The order of the low levels of two electrons on six charges 1/2 (centred pentagon, R = 3 bohr)

Two electrons move in the continuum around fixed point charges: X(2), X(3), X(4), X(5) and X(6) go round a regular pentagon, at a distance R from X(1) at its centre, where R = 3. In atomic units Ĥ = h₁ + h₂ + 1/r₁₂, with h = −∇²/2 − (1/2)/r_X(1) − (1/2)/r_X(2) − (1/2)/r_X(3) − (1/2)/r_X(4) − (1/2)/r_X(5) − (1/2)/r_X(6). Energies omit the Coulomb energy among the centres, 5·(1/4)/3 + 5·(1/4)/3.527 + 5·(1/4)/5.706 ≈ 0.990. The point group is D5h, with X(1) at (0, 0, 0) and X(2) at (3.00, 0, 0) and the others placed by symmetry. Levels are numbered 1¹A₁′, 2¹A₁′, … in each sector. How much of their order can be proved?

Bounds are rounded outwards (lower ones down, upper ones up). Gaps come from the printed numbers.

The states of h below −0.211 are counted by the eigenvalues above 1 of its Birman–Schwinger kernel. Expanding that in 1224 Sturmians, with a bound on the rest, shows that eigenvalue number 29 is at most 0.968, so there are only 28: 5×a₁′ + 4×e₁′ + 3×a₂″ + 3×e₂′ + 2×e₁″ + e₂″. Gaussian orbitals |i⟩ approximate those, and 2×e₂′ + 2×a₁′ + e₁″ + e₁′ more allow for correlation. Bounds on their residuals prove h ≥ Σ eᵢ|i⟩⟨i| − 0.211(1 − P), where P projects on all 38. These are the main ones used below, with their radius about the centre of charge, their mean inverse distance from each kind of centre (which shows where they sit) and their e:

orbital | √⟨r²⟩ | ⟨1/r_X(1)⟩ | ⟨1/r_X(2)⟩ | e
1a₁′ | 2.40 | 0.63 | 0.34 | −0.9322
1e₁′ | 3.36 | 0.36 | 0.34 | −0.7125
1a₂″ | 3.67 | 0.34 | 0.25 | −0.5559
2a₁′ | 4.17 | 0.46 | 0.28 | −0.5314
1e₂′ | 4.1 | 0.28 | 0.31 | −0.5178
3a₁′ | 5.1 | 0.23 | 0.21 | −0.3937

Without repulsion a configuration has its bare energy, the sum of its e. A state with an electron outside P is only known to lie above −0.9322 − 0.211 = −1.1432, a ceiling on every bound from these orbitals. Bazley's projection restores part of the repulsion: by Cauchy–Schwarz, 1/r₁₂ is at least the operator that is (Q r₁₂ Q)⁻¹ on a set Q of configurations and 0 elsewhere, so that replacement lowers every level. Here Q holds all 1444 products, and the true Ĥ in the same space gives upper bounds (47 s). Each gap is relative to the level's distance below the one-electron ion at −0.932.

level | leading configuration (uncertified) | its bare energy | lower | upper | gap
1¹A₁′ | (1a₁′)² 86% | −0.9322 − 0.9322 = −1.8644 | −1.525 | −1.517 | 1.4%
1³E₁′ | 1a₁′ 1e₁′ 95% | −0.9322 − 0.7125 = −1.6447 | −1.406 | −1.402 | 0.85%
1¹E₁′ | 1a₁′ 1e₁′ 86% | −0.9322 − 0.7125 = −1.6447 | −1.323 | −1.315 | 2.1%
1³A₂″ | 1a₁′ 1a₂″ 91% | −0.9322 − 0.5559 = −1.4881 | −1.252 | −1.246 | 1.9%
1¹E₂′ | 1a₁′ 1e₂′ 57% | −0.9322 − 0.5178 = −1.4500 | −1.248 | −1.245 | 0.96%
1³A₁′ | 1a₁′ 2a₁′ 89% | −0.9322 − 0.5314 = −1.4636 | −1.237 | −1.232 | 1.7%
1³E₂′ | 1a₁′ 1e₂′ 92% | −0.9322 − 0.5178 = −1.4500 | −1.219 | −1.214 | 1.8%
1¹A₂″ | 1a₁′ 1a₂″ 78% | −0.9322 − 0.5559 = −1.4881 | −1.218 | −1.210 | 2.9%
2¹A₁′ | 1a₁′ 2a₁′ 53% | −0.9322 − 0.5314 = −1.4636 | −1.195 | −1.184 | 4.4%
1³A₂′ | (1e₁′)² 95% | −0.7125 − 0.7125 = −1.4250 | −1.193 | −1.189 | 1.6%
3¹A₁′ | 1a₁′ 3a₁′ 49% | −0.9322 − 0.3937 = −1.3259 | −1.153 | −1.150 | 1.4%

The same calculation puts every other level at −1.144 or above, so exactly 4·1 + 2·2 + 3·3 + 2·6 = 29 states lie lower, counting each level's spin and spatial degeneracy. The proved order is 1¹A₁′ < 1³E₁′ < 1¹E₁′ < {1³A₂″, 1¹E₂′} < 1³A₁′ < {1³E₂′, 1¹A₂″} < {2¹A₁′, 1³A₂′} < 3¹A₁′, with overlapping enclosures in braces. Repulsion puts 1¹E₂′ below 1¹A₂″, although 1a₁′ 1e₂′ starts 0.0381 above 1a₁′ 1a₂″.

Separate Temple–Lehmann bounds with correlated Gaussians narrow 1¹A₁′ to [−1.51874245, −1.51873764], 1³E₁′ to [−1.4033105, −1.4032972], 1¹E₁′ to [−1.3170405, −1.3169818] and 2¹A₁′ to [−1.18771, −1.18703]. That sharpens the order to 1¹A₁′ < 1³E₁′ < 1¹E₁′ < {1³A₂″, 1¹E₂′} < 1³A₁′ < {1³E₂′, 1¹A₂″} < 1³A₂′ < 2¹A₁′ < 3¹A₁′.

Where one configuration makes up at least half of both a triplet and a singlet of the same symmetry, the best of these enclosures test Hund's rule. The means are those of the pure configuration in each spin:

configuration | levels | ⟨r₁₂⟩ | ⟨1/r₁₂⟩ | singlet − triplet | lower level
1a₁′ 1e₁′ | 1³E₁′, 1¹E₁′ | 4.40, 3.25 | 0.260, 0.395 | [0.0862567, 0.0863287] | triplet
1a₁′ 1a₂″ | 1³A₂″, 1¹A₂″ | 4.38, 3.77 | 0.264, 0.340 | [0.028, 0.042] | triplet
1a₁′ 2a₁′ | 1³A₁′, 2¹A₁′ | 4.53, 4.24 | 0.255, 0.362 | [0.04429, 0.04997] | triplet
1a₁′ 1e₂′ | 1³E₂′, 1¹E₂′ | 4.49, 4.37 | 0.255, 0.298 | [−0.034, −0.026] | singlet